How strongly can electrons and light ions of charge 2 bind?

Electrons of charge −1 and mass 1 neutralize ions of charge 2 and mass 10, in three dimensions, with Coulomb forces, in Hartree units. Both are fermions, whose numbers of flavours (spins and valleys, electrons first) are (2, 1), (2, 4), (2, 8), (8, 2) or (12, 2). We bound e, the least energy per ion over all numbers of particles.

The ratios of lower to upper bounds come from the printed numbers, and are rounded up.

Freeze one species, and let the other, with ν flavours and density ρ, move among them. By the Lieb–Thirring inequality its kinetic energy is at least K∫ρ^(5/3), with K = 0.3(6π²/(1.456ν))^(2/3)/m, where the geometric mean mass m is 1 for electrons and 10 for ions. Each step is rounded to the safe side.

Baxter's inequality bounds the whole Coulomb energy by −pΣ1/Dᵢ, Dᵢ being a moving particle's distance to the nearest frozen one, and p = 5 for electrons or 8 for ions. Add and subtract μ for each moving particle. Minimizing over ρ, the well (p/r − μ)₊ around each frozen particle costs at most w/√μ, with w = (π²/2)(0.6/K)^(3/2)p³. So e ≥ −2μ − w/√μ for electrons, and −μ − 2w/√μ for ions.

Flavours | (2, 1) | (2, 4) | (2, 8) | (8, 2) | (12, 2)
electrons move: K | 2.235 | 2.235 | 2.235 | 0.8869 | 0.6769
w | 85.81 | 85.81 | 85.81 | 343.3 | 514.8
best μ | 7.72 | 7.72 | 7.72 | 19.5 | 25.5
e ≥ | −46.4 | −46.4 | −46.4 | −117 | −153
ions move: K | 0.3547 | 0.1408 | 0.08869 | 0.2235 | 0.2235
w | 5559 | 22227 | 44459 | 11114 | 11114
best μ | 314 | 791 | 1250 | 498 | 498
e ≥ | −942 | −2372 | −3765 | −1495 | −1495

Thomas–Fermi theory keeps the screening. By Teller's theorem its molecules lie above their separate atoms. For an atom of charge z, any screened potential zχ(br)/r with χ(0) = 1 gives E ≥ −1.6π(0.6/K)^(3/2)z^(5/2)I/√b − z²bJ/2, with I = ∫χ^(5/2)dy/√y and J = ∫χ′²dy. The best b turns that into −cz^(7/3)/K.

χ(y) | I, a Beta function | J | c ≤
(1 − y), cut at 1 | B(1/2, 7/2) = 0.9817 | 1 | 2.609
(1 − y)², cut at 1 | B(1/2, 6) = 0.7388 | 4/3 | 2.376
(1 + y)^(−3/2) | B(1/2, 13/4) = 1.022 | 9/16 | 2.212
(1 + y)^(−9/2) | B(1/2, 43/4) = 0.5469 | 81/40 | 2.235

By the Lieb–Oxford inequality, exchange and correlation gain at most 1.64∫ρ^(4/3). A share x of the kinetic energy caps that at 1.64²/(4xK) for each moving particle (all for unit charge; moving ions have z = 1/2, and 16 times the energy). So e ≥ −a/(1 − x) − s/x, which at best is −(√a + √s)², with the atoms' a = 11.15/K and s = 1.3448/K for electrons, and 14.05/K and 10.7584/K for ions. Finally, split H = (T₁ + θV) + (T₂ + (1 − θ)V) to use both kinetic energies. Bounds −A and −B go with the coupling's square, so e ≥ −θ²A − (1 − θ)²B, or −AB/(A + B) at best.

Flavours | (2, 1) | (2, 4) | (2, 8) | (8, 2) | (12, 2)
electrons move: a | 4.989 | 4.989 | 4.989 | 12.58 | 16.48
s | 0.6018 | 0.6018 | 0.6018 | 1.517 | 1.987
e ≥ | −9.06 | −9.06 | −9.06 | −22.9 | −30.0
ions move: a | 39.62 | 99.79 | 158.5 | 62.87 | 62.87
s | 30.34 | 76.41 | 121.4 | 48.14 | 48.14
e ≥ | −140 | −351 | −558 | −222 | −222
electrons' θ, by Teller | 0.94 | 0.97 | 0.98 | 0.91 | 0.88
e ≥, both, by Baxter | −44.3 | −45.6 | −45.9 | −109 | −139
e ≥, both, by Teller | −8.51 | −8.84 | −8.92 | −20.8 | −26.5

From above, distant atoms with two electrons in one spherical 1s orbital and the direction-averaged reduced mass 10/11 give e ≤ −2.588. Fermi seas at ion density n give tn^(2/3) − un^(1/3), or −u²/(4t) at best.

Flavours | (2, 1) | (2, 4) | (2, 8) | (8, 2) | (12, 2)
t, kinetic | 9.572 | 9.297 | 9.230 | 3.905 | 3.048
u, exchange | 5.583 | 4.205 | 3.722 | 4.126 | 3.978
e ≤, seas | −0.814 | −0.475 | −0.375 | −1.08 | −1.29
best lower/best upper | 3.29 | 3.42 | 3.45 | 8.04 | 10.3

So the matter is stable, and its binding is known to within a factor that runs from 3.29 to 10.3.